Replacing the long-range repulsion in a 12-dot piece of the triangular lattice by a short-range lower bound

The dots, with one orbital each, lie on a triangular grid:

     1
   2
 3   4       5   6
   7   8   9  10
11  12

The 18 nearest-neighbour bonds are 1–2–3–4, 5–6, 7–8–9–10, 11–12, 2–4, 3–7, 4–7, 4–8, 5–9, 5–10, 6–10, 7–11, 7–12 and 8–12. The Hamiltonian is H = −t Σ hᵢⱼ + U Σ nᵢ↑nᵢ↓ + Σ Vᵢⱼnᵢnⱼ, where hᵢⱼ = Σσ (c†ᵢσ cⱼσ + h.c.) hops along a bond. Here t = 1 and U = 8, so energies are in units of t. The last sum has each pair of dots once. At r spacings apart, Vᵢⱼ is 3/r rounded to 0.01.

E₀ is the lowest energy of this finite extended Hubbard model with three electrons. How much of the repulsion can a short-range model keep, while staying below it as an operator?

Bounds are rounded outwards (lower ones down, upper ones up), and the uniform repulsion W is rounded down. Errors come from the printed numbers.

Up to one-body terms the repulsion is ½Σᵢⱼ Vᵢⱼnᵢnⱼ, with Vᵢᵢ = U. Some of its rows are:
dot 1: 8.00, 3.00, 1.50, 1.73, 1.13, 0.87, 1.13, 1.13, 1.00, 0.83, 0.83, 0.87
dot 2: 3.00, 8.00, 3.00, 3.00, 1.13, 0.83, 1.73, 1.50, 1.13, 0.87, 1.13, 1.13
dot 3: 1.50, 3.00, 8.00, 3.00, 1.00, 0.75, 3.00, 1.73, 1.13, 0.83, 1.73, 1.50
dot 4: 1.73, 3.00, 3.00, 8.00, 1.50, 1.00, 3.00, 3.00, 1.73, 1.13, 1.50, 1.73
dot 5: 1.13, 1.13, 1.00, 1.50, 8.00, 3.00, 1.13, 1.73, 3.00, 3.00, 0.87, 1.13
dot 6: 0.87, 0.83, 0.75, 1.00, 3.00, 8.00, 0.83, 1.13, 1.73, 3.00, 0.69, 0.87

Put xᵢ = nᵢ − ρᵢ, with ρ = (0.1, 0.3, 0.27, 0.28, 0.27, 0.28, 0.36, 0.2, 0.13, 0.33, 0.21, 0.27) rounded from the density of H's numerical ground state, so that Σxᵢ = 0; all eigenvalues below are on such neutral vectors. If V − W is positive semidefinite on them, dropping ½x·(V − W)x can only lower the energy. This is Onsager's argument, and it leaves the repulsion W and a one-body potential. The simpler model's ground state, tried in the full H, also gives an upper bound. A uniform on-site W can be as large as V's least eigenvalue, 3.838, whose charge pattern is (0.02, −0.04, −0.17, 0.27, −0.19, 0.18, 0.25, −0.62, 0.49, −0.24, −0.18, 0.23). With W = 3.83, the dropped term's mean in H's numerical ground state is spread over V's eigenvectors as follows.

eigenvalue v | ⟨x²⟩ along it | ½(v − 3.83)⟨x²⟩
3.838 | 0.2156 | 0.001
3.988 | 0.2940 | 0.023
4.414 | 0.2483 | 0.073
4.714 | 0.2481 | 0.110
4.780 | 0.2627 | 0.125
5.009 | 0.2863 | 0.169
5.542 | 0.2277 | 0.195
6.763 | 0.1663 | 0.244
7.356 | 0.1731 | 0.305
10.101 | 0.1108 | 0.347
12.762 | 0.0168 | 0.075

A small semidefinite program then chooses, for each of three ranges, a W that is positive semidefinite on neutral vectors and makes that mean nearly least, and V − W ⪰ 0 is checked exactly after rounding. The longest-ranged W is not shown. The table has each entry where some W isn't 0.

dot or pair | V | W on-site | W up to one bond
1 | 8.00 | 5.58 | 6.37
2 | 8.00 | 3.19 | 6.28
3 | 8.00 | 4.74 | 5.87
4 | 8.00 | 4.43 | 5.42
5 | 8.00 | 4.84 | 5.86
6 | 8.00 | 4.20 | 6.31
7 | 8.00 | 3.73 | 5.71
8 | 8.00 | 2.88 | 5.58
9 | 8.00 | 2.66 | 5.35
10 | 8.00 | 4.92 | 5.94
11 | 8.00 | 4.93 | 6.07
12 | 8.00 | 4.36 | 6.32
1–2 | 3.00 | 0 | 1.66
2–3 | 3.00 | 0 | 1.29
2–4 | 3.00 | 0 | 1.03
3–4 | 3.00 | 0 | 0.94
3–7 | 3.00 | 0 | 1.01
4–7 | 3.00 | 0 | 0.86
4–8 | 3.00 | 0 | 0.87
5–6 | 3.00 | 0 | 1.30
5–9 | 3.00 | 0 | 0.90
5–10 | 3.00 | 0 | 1.05
6–10 | 3.00 | 0 | 1.25
7–8 | 3.00 | 0 | 0.95
7–11 | 3.00 | 0 | 1.18
7–12 | 3.00 | 0 | 1.25
8–9 | 3.00 | 0 | 0.92
8–12 | 3.00 | 0 | 1.16
9–10 | 3.00 | 0 | 0.88
11–12 | 3.00 | 0 | 1.52

Each interacting model's energy is certified by Cholesky factorization in every spin sector, in about 0.04 s. The best determinant found gives −4.129, which is 0.278 above the last row's upper bound. Errors are measured from that bound, as shares of this correlation energy.

W | largest eigenvalue of V − W | dropped term's mean in H's state | Σ⟨nᵢ↑nᵢ↓⟩ in the simpler model | E₀ ≥ | E₀ ≤ | lower bound's error
none (Hartree) | 12.76 | 5.974 | 0.18 | −10.992 | −2.637 | 2369%
uniform on-site | 8.93 | 1.667 | 0.05 | −6.237 | −4.140 | 658%
on-site | 8.49 | 1.254 | 0.06 | −5.873 | −4.029 | 527%
up to one bond | 3.93 | 0.326 | 0.04 | −4.745 | −4.393 | 122%
up to two bonds | 2.61 | 0.138 | 0.03 | −4.548 | −4.404 | 51%
all of V | 0.00 | 0.000 | 0.03 | −4.408 | −4.407 | –

Cutting V off in the fluctuations x, while keeping the one-body potential, isn't safe. Taking U alone or U and the bonds' Vᵢⱼ as W leaves least eigenvalues of −4.16 and −4.23 in V − W, and gives energies of about −1.460 and −4.125, both above E₀.